Using the spin of an open shell in a 2-RDM bound: 4 electrons in 6 orbitals of GeN⁺ at 2.75 Å

GeN⁺, with its nuclei 2.75 Å apart along z. We keep 4 electrons in 6 localized ROHF/def2-SVP orbitals of the triplet, and freeze the other 34. Filled in the mean field: 1 = πx(Ge–N). Half filled: 2 = σ(Ge–N), 3 = py(N). Empty: 4 = py(Ge), 5 = πx*(Ge–N), 6 = σ*(Ge–N).

H = Σ h_pq E_pq + ½ Σ (pq|rs)(E_pq E_rs − δ_qr E_ps), where E_pq = a_p†a_q + b_p†b_q, and a and b annihilate up and down electrons. Our bounds are for this finite model, defined by these rounded integrals, with h_pq = h_qp, (pq|rs) = (qp|rs) = (rs|pq) and all others zero. All energies are in millihartree.
h11 = −1931, h22 = −1918, h33 = −2165, h44 = −1093, h55 = −1299, h66 = −1462, h15 = 416, h26 = 424, h34 = 83
(11|11) = 489, (11|22) = 429, (11|33) = 520, (11|44) = 207, (11|55) = 290, (11|66) = 336, (22|22) = 459, (22|33) = 492, (22|44) = 226, (22|55) = 281, (22|66) = 360, (33|33) = 692, (33|44) = 185, (33|55) = 273, (33|66) = 360, (44|44) = 360, (44|55) = 293, (44|66) = 282, (55|55) = 322, (55|66) = 299, (66|66) = 354
(12|12) = 22, (13|13) = 27, (14|14) = 4, (15|15) = 108, (16|16) = 14, (23|23) = 27, (24|24) = 7, (25|25) = 10, (26|26) = 131, (34|34) = 6, (35|35) = 8, (36|36) = 14, (45|45) = 17, (46|46) = 16, (56|56) = 16
(11|15) = −143, (11|26) = −130, (11|34) = −30, (22|15) = −106, (22|26) = −125, (22|34) = −26, (33|15) = −177, (33|26) = −186, (33|34) = −49, (44|15) = 53, (44|26) = 62, (44|34) = 13, (55|15) = 13, (55|26) = 11, (66|15) = −32, (66|26) = −30, (66|34) = −9
(12|16) = −8, (12|25) = −7, (12|56) = 11, (13|14) = −2, (13|35) = −14, (13|45) = 3, (14|35) = 2, (14|45) = 8, (15|26) = 99, (15|34) = 21, (16|25) = 9, (16|56) = 1, (23|24) = −1, (23|36) = −14, (23|46) = 4, (24|36) = 2, (24|46) = 9, (25|56) = 4, (26|34) = 24

How cheaply can we narrow the window on the energy E of the lowest triplet, and how much comes from its spin alone? The variational 2-RDM (two-electron reduced density matrix) lower bound, or bootstrap, is a semidefinite program. Its unknowns are the one- and two-body moments (expectation values), and it minimizes ⟨H⟩ under conditions that the true state meets. The moments that it finds, the minimizer, need not be those of any state. They can be taken real, and averaged over spin rotations and the changes of orbitals' signs that leave H unchanged. For an open shell, averaging over rotations makes the program smaller but the bound weaker. We start with the sum rules ⟨N⟩ = 4, ⟨E_pq N⟩ = 4⟨E_pq⟩ and ⟨S²⟩ = 2, and with ⟨O†O⟩ ≥ 0 for every O that removes two electrons (the P condition), adds two (Q) or moves one (G). Our plan from the start is to take the state with Sz = S in place of the average over rotations. In the first step we compare that with some cheap conditions, and then we set a target for the gap. At each later step we try further conditions, going on to larger ones, up to a limit, if none gains much. We shortlist them by their results, and from that list keep the cheapest that meets the target, or else the cheapest that gains at least three quarters as much as the best.

For orbital 1, say, α1 = a1†a1, β1 = b1†b1, n1 = E11, q1 = n1 − 1, S1 is its spin, and s1 and d1 project on single and double occupation. A configuration lists the number of electrons in each orbital. The upper bound comes from a trial state, here the lowest triplet eigenvector, at −5293.859. Its main configurations, with their weights rounded down, are 121000 61.8%, 111001 14.6%, 101002 9.0%, 021010 8.1%, 011011 3.9%, 001012 1.9%. Numbers are computed in floating point unless they are called proved. Proved bounds are rounded outwards. Unproved energies and gains can be off by 1 in their last digit, as we round them so that they add up. Working uses the printed numbers, an expectation value given without working uses the unrounded moments, and a 0 may be a small number rounded.

Step 1. P, Q and G give −5301.954, which leaves a gap of 8.095. We show a few of the moments, rounded, in units of 10⁻⁴. We mostly pick ones that differ a lot from the trial state's, or that a test below depends on.
moment | meaning | trial state | minimizer
s2 | σ(Ge–N) singly occupied | 1889 | 3868
S1·S2 | spin correlation of πx(Ge–N) and σ(Ge–N) | 259 | 765
S1·S4 | spin correlation of πx(Ge–N) and py(Ge) | 8 | −1396
S2·S3 | spin correlation of σ(Ge–N) and py(N) | 340 | 999
S3·S4 | spin correlation of py(N) and py(Ge) | 0 | −1539
S3·S6 | spin correlation of py(N) and σ*(Ge–N) | −928 | −155
E62 | an electron from σ(Ge–N) to σ*(Ge–N) | 1806 | 245
Against the trial state, the minimizer changes the terms of H that move no electrons by +31.21. Among the others, it saves most on moving an electron from σ(Ge–N) to σ*(Ge–N) (−34.30), then an electron from πx(Ge–N) to πx*(Ge–N) (−24.60).

In this step we search separately for inequalities that involve the total spin, and reserve up to two numbered tests for them, even if other kinds of test promise more. To find the other numbered tests, we scan thousands of simple inequalities at the minimizer, and pick a few that it breaks, favouring short ones with a large estimated gain.

(1) Let T = S2 + S6, the spin of σ(Ge–N) and σ*(Ge–N), and R = S − T. They must couple to spin 1, so T·S = ½(S² + T² − R²) is 0 if T² = 0, and otherwise has these ranges: T² = ¾, −½ to 1; T² = 2, −1 to 2. So 4 T² − 3 T·S ≥ 0.
⟨T²⟩ = ⟨¾ s2 + ¾ s6 + 2 S2·S6⟩ = ¾(3868) + ¾(1143) + 2(−401) ≈ 2956
⟨T·R⟩ = ⟨S1·S2 + S2·S3 + S2·S4 + S2·S5 + S1·S6 + S3·S6 + S4·S6 + S5·S6⟩ = 765 + 999 + 139 + 121 + (−82) + (−155) + (−40) + (−166) = 1581
With T·S = T² + T·R, ⟨4 T² − 3 T·S⟩ = ⟨T² − 3 T·R⟩ = 2956 − 3(1581) = −1787, which is impossible. The trial state gives 5794.

(2) While σ(Ge–N) holds one electron, the other orbitals have spin ½ or 3/2, to make 1 in all. Then S2·S = ½(S² + S2² − (S − S2)²) is 1 or −½. So S2·S ≤ s2.
⟨S2·S⟩ = ⟨¾ s2 + S1·S2 + S2·S3 + S2·S4 + S2·S5 + S2·S6⟩ = ¾(3868) + 765 + 999 + 139 + 121 + (−401) = 4524
⟨s2 − S2·S⟩ = 3868 − 4524 = −656, which is impossible. The trial state gives 34.

(3) X = q2 + n6, the electrons in σ(Ge–N) and σ*(Ge–N) less 1, takes integer values, so X² ≥ X.
⟨X⟩ = ⟨q2 + n6⟩ = 3772 + 2964 = 6736
⟨X²⟩ = ⟨1 + n6 − s2 + 2 d6 + 2 q2n6⟩ = 10000 + 2964 − 3868 + 2(911) + 2(−2428) = 6062
⟨½X(X − 1)⟩ = ½(6062) − ½(6736) = −337, which is impossible. The trial state gives 5.3.

Erdahl's T1 condition is ⟨O†O + OO†⟩ ≥ 0 for any sum O of products of three annihilators. The three-body terms cancel. T2 is like T1, but for products of a creator followed by two annihilators. T2′ extends T2 by letting each of its two squares add its own single annihilators, on any of the same orbitals, to O. Three sets in braces give the orbitals for each of O's three factors. Doublet or quartet limits O to that spin. We can ask that a few orbitals have a positive reduced density matrix, with only the electron numbers and spins that the other orbitals can complete. Its higher moments are new unknowns, shared with any other condition on those orbitals.
A condition's cost is its number of Lagrange multipliers: one for an equation or inequality, and r(r + 1)/2 for each spin block with r rows, which makes 2034 for P, Q and G. Its least eigenvalue is that of its matrix at the current minimizer, in the moments' units, with a row for each distinct product of operators. Its gain is the rise in the bound when we add it and solve again. A density matrix has a row for each allowed state. Higher moments are chosen to make the least eigenvalue as large as possible, even where kept conditions share them.
Instead of averaging over rotations, we can take the member |ψ⟩ of the multiplet with Sz = S. Its up and down moments are then separate unknowns, the sum rules say that N↑ − 3, N↓ − 1 and S₊ = Σ a_p†b_p annihilate it, and each block has one change in Sz instead of one spin.
To search for good orbitals for a type of condition, we estimate the gains of many choices, solve with up to three of the most promising, and list the best. Other candidates may just take the orbitals of a numbered test. In all we solve with 15 conditions, and list 10.
condition | cost | least eigenvalue | gain
(2) alone | 1 | – | 0.181
(2) for every choice of orbitals | 6 | – | 0.181
density matrix of {2,6} | 14 | −67 | 0.316
(1) for every choice of orbitals | 15 | – | 0.087
(3) for every choice of orbitals | 15 | – | 0.354
doublet T2 on {2,3,6}†{3}{2,3,4,6} | 231 | −333 | 1.002
T2 on {2,3,6}†{3}{2,3,4,6} | 276 | −333 | 1.002
T1 on {2,6}{1,2,6}{2,3,4,5,6} | 520 | −296 | 2.997
T2′ on {2,6}†{3,4}{2,3,6} | 520 | −399 | 1.189
P, Q and G for Sz = S | 5772 | – | 7.758
Taking Sz = S gains most in this table, but we put a low cap on the others' cost. Adding all of T1 instead would gain 4.522 at a cost of 2695. As planned, we take Sz = S from now on, and the gap falls to 0.337. We set a target of 0.05.

Step 2.
moment | meaning | trial state | minimizer
n4 | electrons in py(Ge) | 40 | 1337
q3 | excess electrons in py(N) | −34 | 30
α2 − β2 | spin density of σ(Ge–N) | 1855 | 2621
α4 − β4 | spin density of py(Ge) | 36 | −607
E62 | an electron from σ(Ge–N) to σ*(Ge–N) | 1806 | 1099

The negative eigenvalues of the whole T2 matrix, over spin orbitals, add up to −707 in those units, with most weight on products of the orbitals 6†26 (6%), 2†26 (4%), 3†26 (3%) and 2†33 (3%).

(4) X = α3 + β3 + α4 − 1 takes integer values, so X(X − 1) ≥ 0.
⟨½X(X − 1)⟩ = ⟨1 − α3 − β3 − α4 + α3β3 + α3α4 + β3α4⟩ = 10000 − 9580 − 450 − 365 + 72 + 186 + 126 = −11, which is impossible. The trial state gives 3.3. Mixing in 11/14.3 ≈ 77% of the trial state would repair it, so alone it can close at most that much of the gap.

Spin-resolved P, Q and G count only the part of O|ψ⟩ whose spin equals its Sz = M ≥ 0. With O′ = [S₊, O] and O″ = [S₊, O′], its squared norm is ⟨O†O⟩ − ⟨O′†O′⟩/(2M + 2) + ⟨O″†O″⟩/(2(2M + 2)(2M + 3)).
(5) O = a2a6 leads to M = 0, and has O′ = a6b2 + b6a2 and O″ = −2 b6b2.
⟨O†O⟩ = ⟨α2α6⟩ = 480
⟨O′†O′⟩ = ⟨β2α6 + α2β6 − 2 a2†b6†b2a6⟩ = 17 + 1107 − 2(65) = 994
⟨O″†O″⟩ = ⟨4 β2β6⟩ = 4(0) = 0
So the part with that spin has a squared norm proportional to 12⟨O†O⟩ − 6⟨O′†O′⟩ + ⟨O″†O″⟩ = 12(480) − 6(994) + 0 = −204, which is impossible. The trial state gives 5.7.

Braces limit O to some orbitals.
We solve with 14 conditions, and list 10.
condition | cost | least eigenvalue | gain
(4) alone | 1 | – | 0.013
(5) alone | 1 | – | 0.030
density matrix of {2,3,4} | 116 | – | 0.044
T2 on {3,4}†{2,6}{2,6} | 116 | −18 | 0.021
T2 on {1,2} | 116 | 240 | 0.000
T2′ on {3,4}†{2,6}{2,6} | 348 | −18 | 0.021
density matrices of {1,2,3}, {2,3,4} and {2,3,6} | 348 | – | 0.051
spin-resolved Q | 906 | 0 | 0.000
spin-resolved P | 906 | −17 | 0.036
spin-resolved G | 3960 | −25 | 0.098
We keep spin-resolved G, and the gap falls to 0.239.

Step 3. The unit is now 10⁻⁵.
moment | meaning | trial state | minimizer
n4 | electrons in py(Ge) | 400 | 3502
α2 − β2 | spin density of σ(Ge–N) | 18549 | 20241
α4 − β4 | spin density of py(Ge) | 361 | −1102
S3·S4 | spin correlation of py(N) and py(Ge) | 0 | −1318
E62 | an electron from σ(Ge–N) to σ*(Ge–N) | 18064 | 16419

The negative eigenvalues of T1 add up to −71, led by 233 (21%), 133 (16%), 135 (10%) and 123 (8%). Those of T2 add up to −1435, led by 6†26 (12%), 2†26 (7%), 6†46 (6%) and 6†16 (5%).

We solve with 18 conditions, and list 12. From a long list like this one we also drop some at random, but never the best of all.
condition | cost | least eigenvalue | gain
T2 on {1,2} | 116 | 2093 | 0.000
density matrices of {1,2,3}, {2,3,4} and {2,3,6} | 348 | – | 0.003
density matrices of {1,2,3}, {1,2,4} and {1,2,5} | 348 | – | 0.000
density matrices of {1,2,3}, {1,2,4}, {1,2,5} and {1,2,6} | 464 | – | 0.001
T1 on {2,3,4,6} | 620 | −18 | 0.001
spin-resolved Q | 906 | 0 | 0.000
spin-resolved P | 906 | −1.6 | 0.001
T2′ on {1,2,3} | 1896 | 140 | 0.000
T1 on {1,2,3,5,6} | 2660 | −9.4 | 0.002
T2 on {1,2,6}†{4,6}{2,3,5,6} | 4884 | −88 | 0.026
all of T1 | 8610 | −21 | 0.019
T2′ on {2,4,6}†{1,2,3,6}{2,3,5,6} | 13362 | −90 | 0.056
The last addition has cut the gain of the density matrices of {1,2,3}, {2,3,4} and {2,3,6} from 0.051 to 0.003. We keep T2′ on {2,4,6}†{1,2,3,6}{2,3,5,6}, and the gap falls to 0.183.

Step 4.
moment | meaning | trial state | minimizer
n4 | electrons in py(Ge) | 400 | 2885
α2 − β2 | spin density of σ(Ge–N) | 18549 | 19852
α4 − β4 | spin density of py(Ge) | 361 | −780
S3·S4 | spin correlation of py(N) and py(Ge) | 0 | −1054
E62 | an electron from σ(Ge–N) to σ*(Ge–N) | 18064 | 16750
Against the trial state, the minimizer changes the terms of H that move no electrons by +1.987. Among the others, it saves most on moving an electron from σ(Ge–N) to σ*(Ge–N) (−2.258), then an electron from πx(Ge–N) to πx*(Ge–N) (−1.954).

The negative eigenvalues of T1 add up to −121, led by 133 (17%), 233 (13%), 334 (9%) and 123 (8%). Those of T2 add up to −973, led by 6†26 (12%), 2†26 (6%), 6†46 (6%) and 6†33 (3%).

We solve with 10 conditions, and list 9.
condition | cost | least eigenvalue | gain
density matrix of {1,2,3} | 116 | – | 0.000
spin-resolved P | 906 | −14 | 0.004
spin-resolved Q | 906 | 0 | 0.000
T2′ on {2,4,6}†{3,4}{2,3,4,6} | 3780 | −28 | 0.009
T2 on {1,2,6}†{4,6}{2,3,5,6} | 4884 | −60 | 0.008
T2 on {2,3,4,6} | 8432 | −28 | 0.009
all of T1 | 8610 | −35 | 0.029
T2 on {1,2,4,5,6}†{1,2,3,4,6}{1,2,3,4,6} | 33350 | −53 | 0.041
T2 on {1,2,3,4,6} | 33350 | −33 | 0.027
The last addition has raised the gain of all of T1 from 0.019 to 0.029. We keep T2 on {1,2,4,5,6}†{1,2,3,4,6}{1,2,3,4,6}, and the gap falls to 0.142.

Step 5.
moment | meaning | trial state | minimizer
n4 | electrons in py(Ge) | 400 | 2397
α2 − β2 | spin density of σ(Ge–N) | 18549 | 19632
α4 − β4 | spin density of py(Ge) | 361 | −553
S3·S4 | spin correlation of py(N) and py(Ge) | 0 | −838
E62 | an electron from σ(Ge–N) to σ*(Ge–N) | 18064 | 16944

The negative eigenvalues of T1 add up to −119, led by 226 (14%), 135 (12%), 115 (10%) and 123 (7%). Those of T2 add up to −516, led by 6†26 (10%), 2†26 (5%), 6†46 (4%) and 6†11 (3%).

condition | cost | least eigenvalue | gain
density matrices of {1,2,3}, {1,2,4}, {1,2,5} and {1,2,6} | 464 | – | 0.003
spin-resolved Q | 906 | 0 | 0.000
spin-resolved P | 906 | −1.7 | 0.002
all of T1 | 8610 | −28 | 0.032
T2 on {2,4,6}†{1,2,5,6}{1,2,4,5,6} | 11436 | −13 | 0.004
T2 on {1,2,4,5,6} | 33350 | −27 | 0.014
We keep all of T1, and the gap falls to 0.110.

In one more step we solve with 7 conditions, but the one that we would keep narrows the gap by only 10%. We stop without it.

The bound falls short of the target. All three spin-resolved conditions, in place of our additions, would leave 0.238. Leaving out each addition in turn would lose 0.016, 0.019, 0.044 and 0.032. For comparison, P, Q and G for Sz = S would leave 0.248 with all of T1 at a cost of 8610, or 0.003 with all of T2′ at a cost of 109632.

For the conditions that we kept, the Lagrange multipliers write H as a constant plus terms with nonnegative expectation values (a sum-of-squares certificate, too long to print). Rounding them and the trial state, checking in exact arithmetic and rounding the result outwards proves −5293.969 ≤ E ≤ −5293.859.
Evaluating the certificate in the trial state shows where the remaining gap is, rounded so as to add up: 0.012 in P, 0.004 in Q, 0.005 in G, 0.072 in spin-resolved G, 0.002 in T2′ on {2,4,6}†{1,2,3,6}{2,3,5,6}, 0.008 in T2 on {1,2,4,5,6}†{1,2,3,4,6}{1,2,3,4,6} and 0.007 in all of T1.